One electron on the bare nuclei of C₃HClO (SMILES C#CC(=O)Cl)

The 6 nuclei of C₃HClO are fixed by this idealized Z-matrix, in bohr and degrees:
C1
C2 C1 2.25
C3 C2 2.75 C1 180
O4 C3 2.3 C2 119
Cl5 C3 3.25 C2 113 O4 180
H6 C1 2 C2 180
One nonrelativistic electron in ℝ³ has H = −½Δ − Σ Zᵢ/rᵢ in atomic units. We enclose the deepest levels of this ion, C₃HClO⁴³⁺.

Bounds are rounded outwards (lower ones down, upper ones up). Percentages come from the printed numbers.

Near a nucleus Z, the other 5 attract by Φ + U₁ + U₂ + …, where the multipole Uₗ has the angular mean square (Mₗrˡ)²/(2l+1), so M₁ is the field. Its 1s level should be near e = −Z²/2 − Φ. Distances are shown rounded, but all sums use them unrounded.
Cl5: Φ = 6/6.95 + 6/5.01 + 6/3.25 + 8/5.01 + 1/8.79 ≈ 5.619, so e ≈ −150.119. The fields, 0.57 from C3, 0.32 from O4, 0.24 from C2, 0.12 from C1 and 1 more, combine to M₁ = 1.18; M₂ = 0.264 and M₃ = 0.065.

Cutting space into disjoint balls and their exterior, with Neumann conditions, lowers every level. For a nucleus alone in a ball of radius d, the slopes of hydrogen's regular s and p solutions at Zd give floors, in units of Z²: Cl (d = 0.9) has its first two levels above −0.501×289 and −0.126×289; O (d = 0.7) has no level under −0.503×64; C (d = 0.7) has no level under −0.522×36; H (d = 0.6) has no level under −2.557. In Cl5's ball the others attract by at most Σ Z/(distance − 0.9) ≈ 6/6.05 + 6/4.11 + 6/2.35 + 8/4.11 + 1/7.89, which rounds up to 7.1. The exterior's potential is harmonic, so it is lowest on some ball's surface. For each ball, here are that attraction, the floors under its first two levels, and the floor under the potential on its surface.
ball | others | first | second | surface
C1 | 10.2 | −29.0 | – | −18.8
C2 | 13.3 | −32.1 | – | −21.9
C3 | 16.2 | −35.0 | – | −24.8
O4 | 10.6 | −42.8 | – | −22.1
Cl5 | 7.1 | −151.9 | −43.6 | −26.0
H6 | 10.0 | −12.6 | – | −11.7
So at most one level lies under ρ = −43.6, set by Cl5's second level, and the ground energy is at least −151.9, against −968 for the united atom. The balls tried give no ρ a full hartree above the 1s levels of C and O, so those aren't enclosed.

With that count, Temple's lower bound lies about σ²/(−43.6 − e) under the energy of a trial function with variance σ². A plain 1s has σ² ≈ M₁²/Z² + 9M₂²/2Z⁴ + 45M₃²/Z⁶. The factor 1 + Σ Uₗ(1/(lZ²) + r/((l+1)Z)), over l ≤ L, cancels those multipoles and gains about 9M₁²/4Z⁴ + 15M₂²/2Z⁶ + 525M₃²/8Z⁸.
Cl5: σ² ≈ 1.18²/289 + 0.264²/18560 + 0.065²/536390 ≈ 0.0048, and with every remainder bounded it is at most 0.0049, costing 0.0049/107 = 4.6×10⁻⁵. Polarizing gains 3.8×10⁻⁵ + 2.2×10⁻⁸ + 4.0×10⁻¹¹, and leaves σ² ≤ 4.1×10⁻⁶, 1.9×10⁻⁸, 1.1×10⁻⁸ for L = 1, 2, 3.

Temple's and Ritz's bounds take 0.1 s of interval arithmetic. The table has the level's enclosure without polarization, its widths before rounding as L grows, and the best enclosure.
level | near | L=0 | widths at L=1, 2, 3 | best | width/Φ
1 | Cl5 | [−150.119163, −150.119116] | 4×10⁻⁸, 2×10⁻¹⁰, 9×10⁻¹¹ | [−150.119154142, −150.119154140] | 4×10⁻⁸%

To more digits Cl5's e is in [−150.1191168, −150.1191167], so level 1 lies between 3.73×10⁻⁵ and 3.75×10⁻⁵ below it. The balls' −151.9 was 1.2% too low.